Three charges in a plane, odd under reflection: a moment bootstrap for the energy, and which identities to add

Particles 1, 2 and 3 move in the xy plane with masses 1, 10 and 2 and charges −1, −1 and 2, and their centre of mass is at rest. The distances of 1 and 2 from 3 are a and b, and from each other u. Throughout, ∇² stands for Σ∇ᵢ²/mᵢ and ∇f·∇g for Σ∇ᵢf·∇ᵢg/mᵢ, summed over the moving particles. E is the lowest level with orbital angular momentum 0 whose spatial wave function is odd under y → −y. In units with ħ = 1, in which the Coulomb energy of unit charges at unit distance is 1,
  H = −∇²/2 + V, with V = −2/a − 2/b + 1/u.
A large variational calculation gives E ≈ −1.67859 (computed), and the continuum for this symmetry starts at −40/27 (the symmetry rules out s orbitals). The task is to prove a lower bound without a basis set.

The configurations are |a − b| ≤ u ≤ a + b. The cosines of the triangle's angles at 1, 2 and 3 are c₁ = (a² + u² − b²)/(2au), c₂ = (b² + u² − a²)/(2bu) and c = (a² + b² − u²)/(2ab). The Cartesian coordinates x₁, y₁, x₂, y₂ are measured from 3. The lowest state is unique and has no nodes beyond those that its symmetry forces, so it is χ times a function of a, b and u, where χ = x₁y₂ − y₁x₂. As ∇²χ = 0, ∇²(χf) = χΔf, where Δf = ∇²f + 2∇χ·∇f/χ. Then
  |∇a|² = 3/2, |∇b|² = 3/5, |∇u|² = 11/10, ∇a·∇b = c/2, ∇a·∇u = c₁, ∇b·∇u = c₂/10, Δa = 9/(2a), Δb = 9/(5b), Δu = 33/(10u).

Let ψ be the lowest state, ⟨X⟩ the mean of X with weight |ψ|², and g = ∇ ln(ψ/χ). For any function f, ⟨f(H − E)⟩ = 0, which after integrating by parts reads
  ⟨f|g|²/2 + f(V − E) − Δf/4⟩ = 0.
For any vector field Y, integrating by parts gives
  ⟨Y·g + div Y/2⟩ = 0,
where div includes the weight |χ|², so that div(h∇v) = ∇h·∇v + hΔv. Here Y and ∇f must stay bounded near the charges, have no jumps, and grow at most like a power, so that no boundary term is left. The bootstrap keeps a few of these identities, forgets that they come from a wave function, and allows any probability distribution of the configuration and of g that satisfies them. The bound is the lowest energy of any allowed distribution. An identity that this distribution already satisfies can't improve it alone. One that it violates may not either, if other distributions tie with it. To prove a bound, add the identities with multipliers, so that f and Y become sums, and κ multiplies the virial theorem, ⟨|g|²/2 − V′/2⟩ = 0, where V′ is the derivative of V with respect to a dilation, which multiplies each term by its degree in length. Completing the square in g gives
  ⟨f(V − E) − κV′/2 − Δf/4 + div Y/2 − |Y|²/(2(f + κ))⟩ ≤ 0, provided that f ≥ 0 and f + κ ≥ 0.
So if the function in these brackets is nowhere negative with E₀ in place of E, then (E − E₀)⟨f⟩ ≥ 0, and E ≥ E₀. “Proved” means that this was verified rigorously for all configurations by Bernstein subdivision. Proved bounds are rounded down, and the gaps and their percentages come from the bounds and E as printed. Limits are for ε → 0⁺, and a vanishing probability can still add to a mean that is large there. The distributions are rounded, so they meet even the kept identities only to within about 3% of their terms.

Each round scans a list of 29 simple identities for single additions, taking each f with its matching Y. It also looks for groups, by adding all the identities up to some degree and, if they gain, dropping the least useful in turn. It sets aside additions that gain too little, are numerically doubtful, or would bring more than 8 new identities or 20 in all. Of the rest it keeps the one with the largest estimate of ln(old gap/new gap)/(n + 1), even if another has a better bound. Here n is the number of identities added, and the gap is to the computed E. Any other additions shown are picked afterwards, and only if their bounds are worse and don't nearly tie. The tests on the distributions also come afterwards, and play no part in the choice.

Start with (1), (2) and (3):
  (1) f = 1: ⟨|g|²⟩/2 − 2⟨1/a⟩ − 2⟨1/b⟩ + ⟨1/u⟩ − E = 0.
  (2) Y = ∇a: ⟨∇a·g⟩ + 9⟨1/a⟩/4 = 0.
  (3) Y = ∇b: ⟨∇b·g⟩ + 9⟨1/b⟩/10 = 0.
With f = 1 and Y = 0.89∇a + 2.23∇b, E ≥ −3.08 is proved, which leaves a gap of 1.4 to the computed E.
The allowed distribution with the lowest energy is about this one (computed), which no wave function has:
  probability 1 at a = 1/ε + 2, b = 2, u = 1/ε (particle 1 far away, in line on the same side of 3), with g = −0.89∇a − 2.23∇b
  probability 1.5ε at a = 2 + ε, b = ε, u = 2 (particle 2 at 3, in line on the same side of 3), with g = −0.89∇a − 2.23∇b
  probability 1.1ε at a = ε, b = 2 + ε, u = 2 (particle 1 at 3, in line on the same side of 3), with g = −0.89∇a − 2.23∇b

Round 1. Some of the candidate identities, tested on this distribution with E = −3.08:
  (4) f = ab: ⟨ab|g|²⟩/2 − 9⟨a/b⟩/20 − 9⟨b/a⟩/8 − 2⟨a⟩ + ⟨ab/u⟩ − 2⟨b⟩ − ⟨c⟩/4 − E⟨ab⟩ = 0.
    Here the left side tends to +∞.
  (5) Y = ab∇a: ⟨ab∇a·g⟩ + 3⟨b⟩ + ⟨ac⟩/4 = 0.
    Here the left side tends to −∞.
  (6) Y = ab∇b: ⟨ab∇b·g⟩ + 6⟨a⟩/5 + ⟨bc⟩/4 = 0.
    Here the left side tends to −∞.
  (7) Y = u∇u: ⟨u∇u·g⟩ + 11/5 = 0.
    Here the left side tends to −∞.
  (8) f = b: ⟨b|g|²⟩/2 − 9⟨1/b⟩/20 − 2 − 2⟨b/a⟩ + ⟨b/u⟩ − E⟨b⟩ = 0.
    Here the left side is 6.16 − 0.90 − 2.00 − 4.40 + 0 + 6.16 ≈ 5.02.
  (9) Y = b∇a: ⟨b∇a·g⟩ + 9⟨b/a⟩/4 + ⟨c⟩/4 = 0.
    Here the left side is −4.90 + 4.95 + 0.25 ≈ 0.30.
  (10) f = a: ⟨a|g|²⟩/2 − 9⟨1/a⟩/8 − 2 − 2⟨a/b⟩ + ⟨a/u⟩ − E⟨a⟩ = 0.
    Here the left side tends to +∞.
  (11) Y = a∇b: ⟨a∇b·g⟩ + 9⟨a/b⟩/10 + ⟨c⟩/4 = 0.
    Here the left side tends to −∞.
  (12) The virial theorem, from ⟨[H, G]⟩ = 0 for the generator G of dilations: ⟨|g|²⟩/2 − ⟨1/a⟩ − ⟨1/b⟩ + ⟨1/u⟩/2 = 0.
    Here the left side is 3.08 − 1.10 − 2.00 + 0 ≈ −0.02.
  (13) Y = ∇u: ⟨∇u·g⟩ + 33⟨1/u⟩/20 = 0.
    Here the left side is −0.667 + 0 ≈ −0.667.
  (14) f = u: ⟨u|g|²⟩/2 − 33⟨1/u⟩/40 + 1 − 2⟨u/a⟩ − 2⟨u/b⟩ − E⟨u⟩ = 0.
    Here the left side tends to +∞.
  (15) Y = u∇a: ⟨u∇a·g⟩ + 9⟨u/a⟩/4 + ⟨c₁⟩/2 = 0.
    Here the left side tends to −∞.
  (16) Y = u∇b: ⟨u∇b·g⟩ + 9⟨u/b⟩/10 + ⟨c₂⟩/20 = 0.
    Here the left side tends to −∞.
Adding identities to those kept so far would give (computed):
  (4), (5) and (6): no gain (meaning under about 1% of what is left to gain)
  (7), (8), (9), (10) and (11): E ≥ −1.84
  (12): no gain
  (13): no gain
  (14), (15) and (16): no gain
Keep (7), (8), (9), (10) and (11). Leaving one of them out would give, for example (computed):
  (8), (9), (10) and (11) alone: E ≥ −2.01
With f = 1 + 1.33a + 0.88b and Y = (1.65 + 0.8b)∇a + (3.7 + 3a)∇b + 0.77u∇u, E ≥ −1.846 is proved, which leaves a gap of 0.17.
The allowed distribution with the lowest energy is about this one (computed), which no wave function has:
  probability 0.79 at a = 2.33, b = 0.57, u = 2.04 (53° apart as seen from 3), with g = −0.46∇a − 2.32∇b − 0.34∇u
  probability 0.21 at a = 0.56, b = 1.08, u = 1.42 (116° apart as seen from 3), with g = −0.933∇a − 2∇b − 0.41∇u
  probability 0.23ε² at a = 1/ε, b = 1/ε², u = 1/ε² + 1/ε (both far away, in line on opposite sides of 3), with g = −0.909∇a − 0.875∇u
  probability 0.13ε² at a = 1/ε², b = 1/ε, u = 1/ε² + 1/ε (both far away, in line on opposite sides of 3), with g = −2.26∇b − 0.58∇u
  probability 0.035ε at a = 0.4, b = 1/ε, u = 1/ε + 0.4 (particle 2 far away, in line on opposite sides of 3), with g = −0.909∇a − 0.875∇u

Round 2. Some of the candidate identities, tested on this distribution with E = −1.846:
  (17) Y = b∇b: ⟨b∇b·g⟩ + 6/5 = 0.
    Here the left side is −0.82 + 1.20 ≈ 0.38.
  (12) as above.
    Here the left side is 2.20 − 0.71 − 1.58 + 0.27 ≈ 0.18.
  (13) as above.
    Here the left side is −0.853 + 0.883 ≈ 0.030.
Adding identities to those kept so far would give (computed):
  (17): E ≥ −1.769
  (12): E ≥ −1.830
  (13): no gain
Keep (17). With f = 1 + 1.62a + 1.27b and Y = (1.7 + 1.3b)∇a + (3.3 + 3.6a + 1.8b)∇b + 0.89u∇u, E ≥ −1.771 is proved, which leaves a gap of 0.092.
The allowed distribution with the lowest energy is about this one (computed), which no wave function has:
  probability 0.85 at a = 2.2, b = 0.57, u = 2.11 (73° apart as seen from 3), with g = −0.46∇a − 2.32∇b − 0.36∇u
  probability 0.15 at a = 0.66, b = 1.48, u = 1.54 (83° apart as seen from 3), with g = −0.918∇a − 2.11∇b − 0.35∇u
  probability 0.31ε at a = 1/ε, b = 0.66, u = 1/ε + 0.66 (particle 1 far away, in line on opposite sides of 3), with g = −2.22∇b − 0.55∇u
  probability 0.16ε² at a = 1/ε², b = 1/ε, u = 1/ε² + 1/ε (both far away, in line on opposite sides of 3), with g = −2.22∇b − 0.55∇u
  probability 0.12ε² at a = 1/ε, b = 1/ε² + 1/ε, u = 1/ε² (both far away, in line on the same side of 3), with g = −1.02∇a − 1.42∇b − 0.701∇u
  probability 0.066ε² at a = 1/ε, b = 1/ε², u = 1/ε² + 1/ε (both far away, in line on opposite sides of 3), with g = −1.02∇a − 1.42∇b − 0.701∇u
  probability 0.0099ε² at a = ε², b = ε + ε², u = ε (both at 3, in line on the same side of 3), with g = −1.7∇a − 3.3∇b

Round 3. Some of the candidate identities, tested on this distribution with E = −1.771:
  (14) as above.
    Here the left side is 5.56 − 0.41 + 1.00 − 2.33 − 7.54 + 4.75 ≈ 1.03.
  (15) as above.
    Here the left side is −2.85 + 2.62 + 0.43 ≈ 0.20.
  (16) as above.
    Here the left side is −3.78 + 3.40 + 0.006 ≈ −0.37.
  (18) Y = a∇a: ⟨a∇a·g⟩ + 3 = 0.
    Here the left side is −2.45 + 3.00 ≈ 0.55.
  (19) Y = a∇u: ⟨a∇u·g⟩ + 33⟨a/u⟩/20 + ⟨c₁⟩/2 = 0.
    Here the left side is −2.03 + 1.57 + 0.43 ≈ −0.03.
Adding identities to those kept so far would give (computed):
  (14), (15), (16) and (18): E ≥ −1.733
  (19): no gain
  (18): E ≥ −1.766
Keep (14), (15), (16) and (18). Leaving one of them out would give, for example (computed):
  (14), (15) and (16) alone: E ≥ −1.753
  (14), (15) and (18) alone: E ≥ −1.750
With f = 1 + 0.5a + 0.015b + 1.16u and Y = (1.2 − 0.5a + 0.42b + 0.64u)∇a + (2.3 + 1.7a − 0.4b + 2u)∇b + 0.908u∇u, E ≥ −1.736 is proved, which leaves a gap of 0.057.
One more round was tried, but did not end in a better proved bound.

With 13 identities, the gap is 4.1% of the first one, and 29% of the binding energy.